Certifying the spin gap of a C₁₂H₁₂ cation with one square in the extended Hubbard model

The neutral parent is C₁₂H₁₂, with the SMILES [CH2]C(=C)C=CC=CC1=CC([CH2])=C1. Its 12 carbons, numbered in that order, have one π orbital each, and the 12 bonds are 1–2–3, 4–5–…–11, 2–4, 8–12 and 10–12. The Hamiltonian is H = −t Σ hᵢⱼ + U Σ nᵢ↑nᵢ↓ + V Σ (nᵢ − 1)(nⱼ − 1), where hᵢⱼ = Σσ (c†ᵢσ cⱼσ + h.c.) hops along a bond. Here t = 1, U = 6 and V = 1.5 on the bonds, so energies are in units of t.

For 11 π electrons in this finite lattice model, E(S) is the lowest energy with total spin S. Which spin lies lowest, and by how much?

Bounds are rounded outwards (lower ones down, upper ones up). Gaps and ratios come from the rounded numbers.

The Hückel levels are ±2.277, ±1.924, ±1.472, ±0.910, ±0.341 and 0 (twice), so 11 free electrons leave an open shell, with one in the two orbitals at 0. That level is spanned by |1⟩ − |3⟩ and |9⟩ − |12⟩, which share no atom. The table has the first four of the six possible spins.

S | multiplets | free electrons | E(S) ≤ (Lanczos vector)
1/2 | 339,768 | −13.85 | −7.157
3/2 | 283,140 | −13.51 | −7.212
5/2 | 94,380 | −12.26 | −6.594
7/2 | 13,728 | −9.87 | −5.444

The trial states suggest Δ = E(1/2) − E(3/2) ≈ 0.055, but a positive lower bound on Δ needs a lower bound on E(1/2) above −7.212. We minimize ⟨H⟩ over moments for which ⟨A†B⟩ is a positive semidefinite matrix, and verify the dual solution in interval arithmetic. The sector enters as ⟨A†Z⟩ = 0 for Z = Σnᵢ − 11 and the total Sᶻ − S and S⁺, which annihilate a multiplet's top state. Moments are averaged over the four permutations of the atoms that preserve H. Rung 0 draws A and B from 1, cᵢσ, nᵢ, nᵢ↑nᵢ↓, cᵢ↑cᵢ↓ and the spins Sᵢ, and each later rung adds a family, all together with adjoints, spin-rotated images and i ↔ j.

rung | added | moments | seconds | E(1/2) ≥ | E(3/2) ≥ | Δ ≥ | Δ ≤
0 | – | 635 and 635 | 0.9 | −14.933 | −14.758 | −7.721 | 7.601
1 | nᵢ↓cᵢ↑ on the 12 atoms | 913 and 913 | 1.6 | −11.282 | −10.929 | −4.070 | 3.772
2 | c†ᵢσ cⱼσ′ and cᵢσ cⱼσ′ on the 12 bonds | 2257 and 2257 | 18 | −9.176 | −8.797 | −1.964 | 1.640
3 | Sᶻᵢcⱼ↑ + S⁻ᵢcⱼ↓ on the 12 bonds | 3095 and 3095 | 33 | −8.693 | −8.423 | −1.481 | 1.266
4 | nᵢcⱼ↑ on the 12 bonds | 4431 and 4431 | 77 | −8.399 | −8.131 | −1.187 | 0.974

No rung proves Δ > 0: the last leaves 1.242 between the bounds on E(1/2), which is 23 times the expected gap. The differences of each rung's two lower bounds, −0.353, −0.379, −0.270 and −0.268 from rung 1 on, are only estimates, and rungs 1, 2, 3 and 4 have the sign opposite to the trial states'.

Fixing Sᶻ = 1/2 alone could never prove this order, since the quartet has such a component too. At rung 1 the bound with no condition on the spin is −11.325, against −11.282 for S = 1/2.

Some uncertified moments at rung 4, beside the symmetry-averaged trial states', are:

moment | S = 1/2, optimum | S = 1/2, trial | S = 3/2, optimum | S = 3/2, trial
⟨Sᶻ₁⟩ | 0.125 | 0.004 | 0.311 | 0.353
⟨Sᶻ₂⟩ | −0.027 | −0.026 | −0.062 | −0.135
⟨Sᶻ₄⟩ | 0.032 | 0.130 | 0.106 | 0.161
⟨Sᶻ₅⟩ | 0.006 | −0.026 | 0.044 | −0.047
⟨Sᶻ₆⟩ | 0.014 | 0.065 | 0.052 | 0.056
⟨Sᶻ₇⟩ | 0.020 | 0.060 | 0.081 | 0.064
⟨Sᶻ₈⟩ | −0.002 | −0.029 | 0.014 | −0.078
⟨Sᶻ₉⟩ | 0.073 | 0.111 | 0.210 | 0.330
⟨h₁₂⟩ | 0.913 | 0.899 | 0.851 | 0.889
⟨h₂₄⟩ | 0.873 | 0.722 | 0.937 | 0.775
⟨h₄₅⟩ | 1.051 | 1.085 | 0.995 | 1.067
⟨h₅₆⟩ | 0.980 | 0.974 | 1.002 | 1.004
⟨h₆₇⟩ | 1.029 | 1.032 | 0.997 | 1.043
⟨h₇₈⟩ | 0.929 | 0.986 | 0.937 | 0.983
⟨h₈₉⟩ | 0.798 | 0.748 | 0.778 | 0.760
⟨h₉,₁₀⟩ | 0.774 | 0.685 | 0.792 | 0.672
electrons per orbital at −0.910 | 1.533 | 1.612 | 1.469 | 1.622
electrons per orbital at −0.341 | 1.154 | 0.942 | 1.061 | 0.946
electrons per orbital at 0.000 | 0.920 | 1.000 | 0.950 | 1.000
electrons per orbital at 0.341 | 0.522 | 0.341 | 0.568 | 0.318
electrons per orbital at 0.910 | 0.265 | 0.255 | 0.299 | 0.249

For other values of V the first rungs give these lower bounds on Δ.

V | E(3/2) ≤ | E(1/2) ≤ | difference | rung 1 | rung 2
0 | −6.167 | −6.119 | 0.048 | −1.854 | −1.634
0.75 | −6.623 | −6.572 | 0.051 | −2.852 | −1.795
3 | −9.692 | −10.199 | −0.507 | −7.760 | −2.302
6 | −31.900 | −37.942 | −6.042 | −12.079 | −7.424